Bose–Hubbard model on the two-leg ladder at fixed chemical potential: moment bootstrap

Each site of the infinite two-leg ladder holds any number of bosons, n = b†b. A site has 2 leg bonds and 1 rung bond.
H = −Σ_leg (b_i†b_j + h.c.) − Σ_rung (b_i†b_j + h.c.) + (3/2) Σ n_i(n_i − 1) − ½ Σ n_i.
Bound e, the lowest energy per site over all particle numbers.

Bounds and proved ranges are rounded outwards (lower ends down, upper ends up). Gaps come from the rounded bounds.

For a first lower bound, dropping (b_i − b_j)†(b_i − b_j) ≥ 0 from every bond leaves (3/2)n(n − 1) − (7/2)n on each site. For n = 0, 1, 2, … this convex function starts 0, −7/2, −4, −3/2, 4, so e ≥ −4.

Trial states give the upper bounds −2.620 from a mean-field product with ⟨n⟩ = 1.42 and |⟨b⟩| = 1.14; −2.675 from a product of clusters of 4 sites; −2.700, −2.729, −2.734 and −2.735 from matrix-product states of bond dimension 2, 4, 8 and 12.

The bootstrap works with the moments of a large periodic lattice's ground state, which stays a ground state when averaged over the space group, complex conjugation and the global phase. Let 1 be a neighbour of site 0 across a leg bond and 2 be a neighbour across a rung bond, and average over the choices. Then
e = −½⟨n⟩ + (3/2)⟨b†²b²⟩ − 2⟨b₀†b₁⟩ − ⟨b₀†b₂⟩.
Minimizing this under constraints that the ground state obeys gives a lower bound. For any operators O, the matrix ⟨O†O′⟩ is positive (positivity), and ⟨[H, O]⟩ = 0 (stationarity). As no O can lower the energy, the matrix G(O, O′) = ½⟨O†[H, O′] + O′†[H, O]⟩ is positive too (stability). For example,
G(b, b) = ½⟨n⟩ − 3⟨b†²b²⟩ + 2⟨b₀†b₁⟩ + ⟨b₀†b₂⟩
G(b†, b†) = −1/2 + (11/2)⟨n⟩ + 3⟨b†²b²⟩ − 2⟨b₀†b₁⟩ − ⟨b₀†b₂⟩
G(n, n) = 2⟨b₀†b₁⟩ + ⟨b₀†b₂⟩
G(b², b²) = −2⟨b†²b²⟩ − 6⟨b†³b³⟩ + 4⟨b₀†²b₀b₁⟩ + 2⟨b₀†²b₀b₂⟩
G(b†b², b†b²) = −(5/2)⟨b†²b²⟩ − (17/2)⟨b†³b³⟩ − 3⟨b†⁴b⁴⟩ + 4⟨b₀†²b₀b₁⟩ + 2⟨b₀†²b₀b₂⟩ + 2⟨b₀†³b₀²b₁⟩ + ⟨b₀†³b₀²b₂⟩
G(b†², b†²) = 4 + 44⟨n⟩ + 38⟨b†²b²⟩ + 6⟨b†³b³⟩ − 8⟨b₀†b₁⟩ − 4⟨b₀†b₂⟩ − 4⟨b₀†²b₀b₁⟩ − 2⟨b₀†²b₀b₂⟩
G(b, b†b²) = −(5/2)⟨b†²b²⟩ − 3⟨b†³b³⟩ + 2⟨b₀†²b₀b₁⟩ + ⟨b₀†²b₀b₂⟩

The first rung is positivity for the operators 1, b₀², b₀³, and b, b† and n on site 0 and its 3 neighbours. Later rungs add stationarity and stability, which grow with the moments in use, and these groups of operators with their adjoints (not counting any that the first rung has):
hops (6 operators): b_i†b_j, n_j on bonds at site 0
far (48 operators): b within seven steps
two-step (14 operators): b_i†b_k for two-step paths that contain site 0
cubics (32 operators): b_i, n_i b_i, n_i b_j, b_i†b_j² on the hops' bonds
pairs (13 operators): b_i², b_i b_j there
quartics (19 operators): b_i†²b_i², b_i†²b_i b_j, n_i n_j there
integers: ⟨O†(n₀ − m)(n₀ − m − 1)O′⟩ is positive, for m = 0…3 and O of degree 2 or less
Each dual certificate is checked in interval arithmetic. Its residual is controlled by a priori bounds ⟨b†ᵏbᵏ⟩ ≤ 2.2, 2.6, 3.5, 5.5, … for k = 1, 2, …, which follow from G(bᵏ, bᵏ) ≥ 0.

Each row keeps the earlier constraints. Where there was a choice, the first column shows the gap that each candidate would leave, and the best was taken. Gaps to −2.735 are relative to the size of the best trial state's hopping energy, which is 3.97.
gap if added | added | moments | largest matrix | e ≥ | gap | seconds (other candidates excluded)
– | first rung | 11 | 5 | −4.167 | 36% | 0.02
– | stationarity and stability | 17 | 5 | −4.167 | 36% | 0.02
hops 7.4%, far 36%, two-step 18%, cubics 11%, pairs 36%, quartics 30%, integers 32% | hops | 67 | 11 | −3.028 | 7.4% | 0.04
far 7.3%, two-step 4.9%, cubics 4.8%, pairs 6.0%, quartics 4.6%, integers 7.4% | quartics | 157 | 30 | −2.916 | 4.6% | 0.08
far 4.5%, two-step 2.5%, cubics 4.0%, pairs 4.6%, integers 4.4% | two-step | 262 | 44 | −2.835 | 2.5% | 0.2
far 2.2%, cubics 2.3%, pairs 2.4%, integers 2.5% | far | 306 | 44 | −2.824 | 2.2% | 0.3
cubics 1.2%, pairs 2.2%, integers 2.2% | cubics | 887 | 44 | −2.783 | 1.2% | 3
pairs 1.2%, integers 1.2% | integers | 895 | 44 | −2.783 | 1.2% | 2
– | pairs | 895 | 44 | −2.783 | 1.2% | 3
The last rung has 133 stationarity equations. Its gap is 3.7% without stability, 2.3% without quartics, 2.2% without far, 2.2% without cubics, 2.0% without two-step, 1.8% without hops, 1.3% without stationarity and still 1.2% without integers or without pairs.

Some optimal moments of the first and last rungs follow. They are uncertified, and quantities at an optimum use their unrounded values. Extremizing a moment on the last rung, with the energy held below the best trial state's, proves a range for it. A dash marks a first-rung moment that isn't in e.
moment | first rung | last rung | proved range
⟨n⟩ | 1.67 | 1.44 | 1.36 to 1.53
⟨b†²b²⟩ | 1.11 | 1.28 | 1.12 to 1.47
⟨b₀†b₁⟩ | 1.67 | 1.33 | 1.23 to 1.40
⟨b₀†b₂⟩ | 1.67 | 1.33 | 1.23 to 1.42
⟨n₀n₁⟩ | – | 1.94 | 1.72 to 2.18
⟨b†³b³⟩ | – | 0.67 | 0.50 to 0.82
At the last optimum, G(b, b†b²)² ≤ G(b, b) G(b†b², b†b²) reads 0.751² ≤ 0.862 × 2.37. The density is strictly between 1 and 2, which excludes a Mott insulator of integer filling. In all, −2.783 ≤ e ≤ −2.735. Fitted to the last rung's moments, the operator A ≈ b₀ + 0.43n₀b₀ − 0.51 Σ_leg b_j − 0.39 Σ_rung b_j + 0.034n₀ Σ_leg b_j + 0.023n₀ Σ_rung b_j − 0.081 Σ_leg n_j b_j − 0.02 Σ_rung n_j b_j has ⟨A†A⟩ = 0.0021 before rounding, against 1.4 for its first term alone, so its square is a nearly tight constraint.

With stationarity, stability, hops, quartics and two-step added, at other chemical potentials:
coefficient of Σ n | e ≥ | trial state's e | ⟨n⟩
1 | −1.057 | −0.980 | 0.67 to 1.05
1/4 | −1.845 | −1.756 | 0.93 to 1.32
−5/4 | −4.03 | −3.91 | 1.43 to 1.86
−2 | −5.41 | −5.28 | 1.69 to 2.12